Two-electron density-matrix bounds for FClN, (5e, 5o)

The model geometry is Cs, with these bond lengths in Å: N–Cl 1.53; Cl–F 1.89. Angle: F–Cl–N 119°. H is the Coulomb Hamiltonian of 5 electrons in the 5 natural orbitals of a ²A″ CASSCF/cc-pVDZ solution, with 14 inner orbitals (11 a′, 3 a″) kept full. This finite model is defined by its integrals in double precision, and its lower bounds say nothing about the continuum.

Orbitals (Cs labels; main atomic weights):
1 (a′): σ(N–Cl); Cl 3p 49%, N 2p 45%
2 (a′): mixed; N 2p 49%, F 2p 44%
3 (a″): N 2pπ
4 (a′): mixed; N 2p 41%, Cl 3p 29%
5 (a′): σ*(N–Cl); Cl 3p 41%, N 2p 38%

The determinant Φ with occupations |22100⟩ and unpaired spins up lies at −613.1069 hartree. E is H's lowest doublet eigenvalue, in millihartree (mEh) from there, and −E will be called the correlation energy. How closely does each positivity condition bound E, and what does it forbid?

Energy bounds are rounded outwards (lower ones down, upper ones up). The gaps and percentages that follow come from the printed numbers, and are rounded down where marked ≥.

⟨H⟩ is linear in the one- and two-electron density matrices (the moments), so its minimum under conditions that every state obeys is a lower bound, here certified in interval arithmetic. The minimizing moments are called the optimum. With annihilators a, occupations n = a†a and their total N, ⟨B†B⟩ ≥ 0 for any linear combination B of monomials aa (D), a†a† (Q) or a†a (G). For aaa (T1) or a†aa (T2), the three-electron terms cancel in ⟨B†B + BB†⟩ ≥ 0. With S_z = S = 1/2, the sum rules are ⟨X(N↑ − 3)⟩ = ⟨X(N↓ − 2)⟩ = ⟨XS₊⟩ = 0 for X = 1 or a†a. They fix 3 ↑↑, 6 ↑↓ and 1 ↓↓ electron pairs, and 1, 6 and 3 hole pairs. The 273 distinct moments fill blocks of these sizes.
operators | A′ | A″
D, Q, ΔS_z = 0 | 17 | 8
D, Q, ΔS_z = ±1 | 6 | 4
G, ΔS_z = 0 | 34 | 16
G, ΔS_z = ±1 | 17 | 8
T1, ΔS_z = ±1/2 | 28 | 22
T1, ΔS_z = ±3/2 | 4 | 6
T2, ΔS_z = ±1/2 | 104 | 71
T2, ΔS_z = ±3/2 | 28 | 22

H couples Φ by V = 214 mEh to a function with occupations |20120⟩ that lies Δ = 449 above it, so those two alone reach about Δ/2 − √(V² + Δ²/4) = −86. Full CI (35 ²A″ functions) gives a state Ψ with the leading weights |22100⟩ 0.832, |20120⟩ 0.118, |21110⟩ 0.033, |02102⟩ 0.0074, |11111⟩ 0.0063, |00122⟩ 0.0017 and occupations 1.973, 1.721, 1.000, 0.279, 0.027. Ψ proves E ≤ −115.9392 and is numerically exact, so a lower bound's gap to that is its own slack. Among cheaper upper bounds, CISD (26 functions) gives −111.4 and CISDT (34 functions) gives −112.4, with excitations counted by orbital occupations.

In the ladder, Pauli caps each spin orbital at one electron. An eigenvalue is the least value of a condition's mean square over B with coefficients of norm 1, and the last column has those below −10⁻⁵ of the next two conditions, at each optimum.
conditions | E ≥ | gap | gap over −E | seconds | eigenvalues
D | −1143 | 1027.0608 | 886% | 0.08 | Q −1.5, G −3.8
D+Pauli | −816 | 700.0608 | 604% | 0.08 | Q −0.89, G −2.2
DQ | −261.6 | 145.6608 | 126% | 0.1 | G −0.47, T1 −0.23
DG | −120.68 | 4.7408 | 4.1% | 0.2 | Q −0.026, T1 −0.024
DQG | −119.66 | 3.7208 | 3.2% | 0.2 | T1 −0.0051, T2 −0.0080
DQG+T1 | −116.782 | 0.8428 | 0.73% | 0.4 | T2 −0.0022
DQG+T2 | −116.0459 | 0.1067 | 0.092% | 1.4 | T1 −0.00002
DQG+T1+T2 | −116.0428 | 0.1036 | 0.089% | 1.2 | –

D alone lets orbital 1 [σ(N–Cl)] hold 2.04 electrons, and Pauli closes 32% of the D gap.

The D+Pauli optimum violates Q, for example on orbital 1 [σ(N–Cl)]. For B = a†₁↑a†₁↓, B†B = (1−n₁↑)(1−n₁↓) = 1 − n₁↑ − n₁↓ + n₁↑n₁↓ has the mean 0.010 in Ψ, but −0.559 in that optimum. In all, Q closes 79% of the D+Pauli gap. Imposing this inequality alone gives E ≥ −789, or 4.9% of the gain from Q.

The DQ optimum violates G, for example on orbitals 1 [σ(N–Cl)], 2, 4 [mixed] and 5 [σ*(N–Cl)]. Take B₁ = a†₄↑a₂↑, B₂ = a†₂↓a₄↓ and B₃ = a†₁↓a₅↓.
rounded mean of | Ψ | DQ
B₁†B₁ = n₂↑(1−n₄↑) = n₂↑ − n₂↑n₄↑ | 0.849 | 0.839
B₂†B₂ = (1−n₂↓)n₄↓ = n₄↓ − n₂↓n₄↓ | 0.128 | 0.121
B₃†B₃ = (1−n₁↓)n₅↓ = n₅↓ − n₁↓n₅↓ | 0.012 | 0.084
B₁†B₂ = a†₂↑a₄↑a†₂↓a₄↓ = a†₂↑a†₂↓a₄↓a₄↑ | −0.317 | −0.351
B₁†B₃ = a†₂↑a₄↑a†₁↓a₅↓ = −a†₁↓a†₂↑a₅↓a₄↑ | −0.043 | −0.276
B₂†B₃ = a†₄↓a₂↓a†₁↓a₅↓ = −a†₁↓a†₄↓a₅↓a₂↓ | 0.021 | −0.007
For B = B₁ + B₂ + B₃, the last column gives ⟨B†B⟩ = 0.839 + 0.121 + 0.084 − 2×0.351 − 2×0.276 − 2×0.007 = −0.224, against 0.311 in Ψ. In all, G closes 97% of the DQ gap. Imposing this 3×3 block alone gives E ≥ −245.7, or 11% of the gain from G. All of G on these 4 orbitals gives E ≥ −124.22, or 97% of that gain.

The DG optimum violates Q, for example on orbitals 1 [σ(N–Cl)] and 2, 4 [mixed]. Take B₁ = a†₄↑a†₄↓, B₂ = a†₂↑a†₂↓ and B₃ = a†₁↑a†₁↓.
rounded mean of | Ψ | DG
B₁†B₁ = (1−n₄↑)(1−n₄↓) = 1 − n₄↑ − n₄↓ + n₄↑n₄↓ | 0.841 | 0.841
B₂†B₂ = (1−n₂↑)(1−n₂↓) = 1 − n₂↑ − n₂↓ + n₂↑n₂↓ | 0.120 | 0.121
B₃†B₃ = (1−n₁↑)(1−n₁↓) = 1 − n₁↑ − n₁↓ + n₁↑n₁↓ | 0.010 | 0.012
B₁†B₂ = a₄↓a₄↑a†₂↑a†₂↓ = a†₂↑a†₂↓a₄↓a₄↑ | −0.317 | −0.318
B₁†B₃ = a₄↓a₄↑a†₁↑a†₁↓ = a†₁↑a†₁↓a₄↓a₄↑ | −0.004 | −0.039
B₂†B₃ = a₂↓a₂↑a†₁↑a†₁↓ = a†₁↑a†₁↓a₂↓a₂↑ | 0.002 | −0.010
For B = B₁ + 2B₂ + 2B₃, the last column gives ⟨B†B⟩ = 0.841 + 4×0.121 + 4×0.012 − 4×0.318 − 4×0.039 − 8×0.010 = −0.135, against 0.093 in Ψ. In all, Q closes 22% of the DG gap. Imposing this 3×3 block alone gives E ≥ −120.21, or 46% of the gain from Q. All of Q on these 3 orbitals gives E ≥ −120.13, or 54% of that gain.

The DQG optimum violates T1, for example on orbitals 1 [σ(N–Cl)], 3 [N 2pπ] and 5 [σ*(N–Cl)]. Take B₁ = a₃↓a₁↓a₁↑ and B₂ = a₅↓a₃↑a₁↓ (braces are anticommutators).
rounded mean of | Ψ | DQG
{B₁†, B₁} = n₁↑n₁↓n₃↓ + (1−n₁↑)(1−n₁↓)(1−n₃↓) = 1 − n₁↑ − n₁↓ − n₃↓ + n₁↑n₁↓ + n₁↑n₃↓ + n₁↓n₃↓ | 0.0311 | 0.0318
{B₂†, B₂} = n₁↓n₃↑n₅↓ + (1−n₁↓)(1−n₃↑)(1−n₅↓) | 0.0018 | 0.0001
{B₁†, B₂} = −[n₁↓ + (1−n₁↓)]a†₁↑a†₃↓a₅↓a₃↑ = −a†₁↑a†₃↓a₅↓a₃↑ | −0.0065 | −0.0093
In the last column the cross term's size exceeds the Cauchy–Schwarz limit √(0.0318×0.0001) = 0.0018. For B = B₁ + 3B₂, ⟨B†B + BB†⟩ = 0.0318 + 9×0.0001 − 6×0.0093 = −0.0231, against 0.0083 in Ψ. In all, T1 closes 77% of the DQG gap. Imposing this 2×2 block alone gives E ≥ −119.44, or 7.6% of the gain from T1. All of T1 on these 3 orbitals gives E ≥ −119.13, or 18% of that gain.

The DQG optimum violates T2, for example on orbitals 1 [σ(N–Cl)], 3 [N 2pπ] and 5 [σ*(N–Cl)]. Take B₁ = a†₃↓a₅↑a₃↑ and B₂ = a†₅↓a₅↑a₁↑.
rounded mean of | Ψ | DQG
{B₁†, B₁} = n₃↑(1−n₃↓)n₅↑ + (1−n₃↑)n₃↓(1−n₅↑) = n₃↓ − n₃↑n₃↓ + n₃↑n₅↑ − n₃↓n₅↑ | 0.0348 | 0.0355
{B₂†, B₂} = n₁↑n₅↑(1−n₅↓) + (1−n₁↑)(1−n₅↑)n₅↓ | 0.0021 | −0.0003
{B₁†, B₂} = −[n₅↑ + (1−n₅↑)]a†₃↑a†₅↓a₃↓a₁↑ = −a†₃↑a†₅↓a₃↓a₁↑ | −0.0065 | −0.0093
The last column's −0.0003 for B₂ is already impossible, and the cross term makes it worse. For B = B₁ + 3B₂, ⟨B†B + BB†⟩ = 0.0355 − 9×0.0003 − 6×0.0093 = −0.0230, against 0.0147 in Ψ. In all, T2 closes 97% of the DQG gap. Imposing this 2×2 block alone gives E ≥ −119.39, or 7.5% of the gain from T2. All of T2 on these 3 orbitals gives E ≥ −119.11, or 15% of that gain.

The DQG+T1 optimum violates T2, for example on orbitals 1 [σ(N–Cl)], 2 [mixed], 3 [N 2pπ], 4 [mixed] and 5 [σ*(N–Cl)]. Take B₁ = a†₃↑a₅↓a₃↓, B₂ = a†₄↑a₄↓a₁↓, B₃ = a†₂↑a₂↓a₁↓ and B₄ = a†₅↑a₅↓a₁↓, with {B₁†, B₂} = {B₁†, B₃} = 0.
rounded mean of | Ψ | DQG+T1
{B₁†, B₁} = (1−n₃↑)n₃↓n₅↓ + n₃↑(1−n₃↓)(1−n₅↓) = n₃↑ − n₃↑n₃↓ − n₃↑n₅↓ + n₃↓n₅↓ | 0.96412 | 0.96332
{B₂†, B₂} = n₁↓(1−n₄↑)n₄↓ + (1−n₁↓)n₄↑(1−n₄↓) | 0.00997 | 0.00993
{B₃†, B₃} = n₁↓(1−n₂↑)n₂↓ + (1−n₁↓)n₂↑(1−n₂↓) | 0.00697 | 0.00729
{B₄†, B₄} = n₁↓(1−n₅↑)n₅↓ + (1−n₁↓)n₅↑(1−n₅↓) | 0.00213 | 0.00208
{B₁†, B₄} = −[n₅↓ + (1−n₅↓)]a†₃↓a†₅↑a₃↑a₁↓ = −a†₃↓a†₅↑a₃↑a₁↓ | −0.03400 | −0.03455
{B₂†, B₃} = [n₁↓ + (1−n₁↓)]a†₂↑a†₄↓a₄↑a₂↓ = a†₂↑a†₄↓a₄↑a₂↓ | 0.00329 | 0.00314
{B₂†, B₄} = [n₁↓ + (1−n₁↓)]a†₄↓a†₅↑a₅↓a₄↑ = a†₄↓a†₅↑a₅↓a₄↑ | −0.00197 | −0.00210
{B₃†, B₄} = [n₁↓ + (1−n₁↓)]a†₂↓a†₅↑a₅↓a₂↑ = a†₂↓a†₅↑a₅↓a₂↑ | 0.00103 | 0.00116
For B = B₁ + 7B₂ − 7B₃ + 24B₄, the last column gives ⟨B†B + BB†⟩ = 0.96332 + 49×0.00993 + 49×0.00729 + 576×0.00208 − 48×0.03455 − 98×0.00314 − 336×0.00210 − 336×0.00116 = −0.05630, against 0.05864 in Ψ. In all, T2 closes 88% of the DQG+T1 gap. Imposing this 4×4 block alone gives E ≥ −116.767, or 2.0% of the gain from T2.

The optima's moments, here and above, are uncertified. In this selection, n with no arrow counts both spins, and S is an orbital's spin.
rounded mean of | Ψ | DQG+T1+T2 | DQG+T1 | DQG | DQ
n₁ | 1.973 | 1.972 | 1.971 | 1.968 | 1.819
n₂ | 1.721 | 1.721 | 1.722 | 1.718 | 1.715
n₃ | 1.000 | 1.000 | 1.000 | 1.000 | 1.000
n₄ | 0.279 | 0.279 | 0.278 | 0.282 | 0.285
n₅ | 0.027 | 0.028 | 0.029 | 0.032 | 0.181
a†₄↑a†₄↓a₂↓a₂↑ | −0.317 | −0.317 | −0.316 | −0.318 | −0.351
a†₅↑a†₅↓a₁↓a₁↑ | −0.096 | −0.097 | −0.096 | −0.103 | −0.270
a†₅↑a†₅↓a₂↓a₂↑ | −0.006 | −0.006 | −0.006 | −0.018 | −0.003
S₃·S₄ | −0.017 | −0.017 | −0.017 | −0.017 | 0.020
S₂·S₃ | −0.016 | −0.016 | −0.016 | −0.017 | 0.021

So −116.0428 ≤ E ≤ −115.9392. CISD provably holds at least 111.4/119.66 ≥ 93.0% of the correlation energy by DQG, and 111.4/116.0428 ≥ 95.9% by DQG+T1+T2.